Delsarte–Yudin bounds for 59 particles on the sphere S² with the Hertzian repulsion max(0, 1 − r/1.4)^(5/2)

N = 59 classical particles lie on the unit sphere in ℝ³, and r is the chord between two. The energy E sums max(0, 1 − r/1.4)^(5/2) over all 1711 pairs, and E₀ is its minimum. Particles may coincide.

Bounds are rounded outwards (lower ones down, upper ones up). Gaps and the slack on the trial come from the printed bounds.

Write max(0, 1 − r/1.4)^(5/2) as f(t), with t = x·y = 1 − r²/2. The zonal polynomials of S² are P₁ = t, P₂ = (3t² − 1)/2, P₃ = (5t³ − 3t)/2, P₄ = (35t⁴ − 30t² + 3)/8, P₅ = (63t⁵ − 70t³ + 15t)/8, … By the addition theorem, each structure factor S_k = 1 + (2/59) Σ_pairs P_k(t) is a sum of squares. For h = Σ c_k P_k,
E = 1740.5 c₀ − 29.5 h(1) + Σ_pairs (f − h) + 29.5 Σ_(k≥1) c_k S_k,
so E₀ ≥ 1740.5 c₀ − 29.5 h(1) if h ≤ f and c₁, c₂, … ≥ 0. Numerically f = 0.0622 + 0.156 P₁ + 0.181 P₂ + 0.148 P₃ + 0.0967 P₄ + 0.0588 P₅ + 0.0407 P₆ + 0.0324 P₇ + 0.0257 P₈ + … No coefficient with 1 ≤ k ≤ 20 is below −10⁻⁵.

Linear programs find h, and interval arithmetic proves h ≤ f. The dual optimum (uncertified) gives a particle w partners at each contact point t, and its first negative S_k shows the least degree worth trying next. Up to degree 1 nothing beats h = 0 noticeably.
degree | t (w) with w ≥ 0.01 | f(t) | lower bound | next S_k ≤ −0.002 (k ≤ 30) | seconds
2 | −1 (14.5), 0.31 (43.5) | 0, 0.01 | 13.3 | S₃ = −30 | 0.06
3 | −0.585 (29), 0.549 (29) | 0, 0.059 | 50.2 | S₄ = −21 | 0.07
4 | −1 (6.4), −0.304 (29.7), 0.658 (21.9) | 0, 0, 0.107 | 69.4 | S₅ = −22 | 0.07
5 | −0.782 (15.8), −0.098 (12.8), 0.053 (13.4), 0.743 (16) | 0, 0, 4×10⁻⁵, 0.166 | 78.60 | S₆ = −16 | 0.06
7 | −0.865 (10), −0.357 (18.8), 0.307 (18.8), 0.821 (10.4) | 0, 0, 0.01, 0.248 | 81.95 | S₈ = −14 | 0.06
9 | −0.916 (6.2), −0.598 (11.9), −0.199 (10.1), 0.116 (10.6), 0.528 (12.2), 0.864 (7.1) | 0, 0, 0, 0.001, 0.052, 0.312 | 84.023 | S₁₀ = −6.7 | 0.07
12 | −1 (1.1), …, −0.189 (12.3), 0.231 (12.1), 0.607 (9.8), 0.878 (6) | 0, …, 0, 0.004, 0.081, 0.337 | 84.2126 | S₁₃ = −2.6 | 0.08
30 | −0.999 (1), …, 0.302 (5.1), 0.578 (7.3), 0.685 (2.8), 0.88 (5.7) | 0, …, 0.01, 0.069, 0.123, 0.341 | 84.2392 | – | 0.2

The best of 300 descents has, numerically, the point group C1, 59 inequivalent sites and the Delaunay coordinations 5 (×12), 6 (×47), with t from −1 to 0.902. Its S_k start 7×10⁻⁷, 2.5×10⁻⁶, 1.9×10⁻⁵, 0.00015, 0.00041, 0.0014, 0.0020, 0.0047. Its verified energy gives 84.2392 ≤ E₀ ≤ 84.3010. Random positions average 106.46, so the correlation energy (the amount that the upper bound saves) is 22.16. Relative to the correlation energy, the gap is 320% at degree 2, 154% at 3, 67% at 4, 26% at 5, 11% at 7, 1.3% at 9, 0.40% at 12 and 0.28% at 30.

A short certificate is exactly
h = 0.059822 + 0.14924 P₁ + 0.17065 P₂ + 0.13464 P₃ + 0.08067 P₄ + 0.0412 P₅ + 0.02209 P₆ + 0.01368 P₇ + 0.00727 P₈ + 0.0024 P₉,
with h ≤ f proved on 36 subintervals. It has h(1) = 0.681662 against f(1) = 1, so E₀ ≥ 84.011. Its slack on the trial is 0.290. From unrounded values, the S_k supply 1.6% of that. The table shares out the rest, assigning the trial's pairs to the nearest local minimum of f − h.
t | P₁, P₂, P₃, P₄, P₅, P₆, P₇, P₈, P₉ | f | h | pairs | share of slack
−0.917 | −0.917, 0.761, −0.552, 0.315, −0.078, −0.131, 0.29, −0.384, 0.408 | 0 | −0.000005 | 207 | 9.1%
−0.598 | −0.598, 0.036, 0.362, −0.407, 0.148, 0.177, −0.323, 0.207, 0.053 | 0 | −0.000007 | 308 | 3.6%
−0.198 | −0.198, −0.441, 0.278, 0.235, −0.306, −0.085, 0.293, −0.035, −0.248 | 0 | −0.000010 | 334 | 4.4%
0.116 | 0.116, −0.48, −0.17, 0.325, 0.204, −0.228, −0.224, 0.151, 0.232 | 0.000566 | 0.000559 | 348 | 17.1%
0.528 | 0.528, −0.082, −0.424, −0.33, 0.025, 0.3, 0.272, 0.007, −0.235 | 0.051798 | 0.051788 | 318 | 29.0%
0.864 | 0.864, 0.62, 0.316, 0.014, −0.232, −0.379, −0.409, −0.331, −0.177 | 0.311881 | 0.311881 | 196 | 35.2%

The same h gives E₀ ≥ 0.029911N² − 0.340831N for every N.
N | lower | upper
57 | 77.753 | 77.994
58 | 80.852 | 81.116
59 | 84.011 | 84.3010
60 | 87.229 | 87.540
61 | 90.508 | 90.856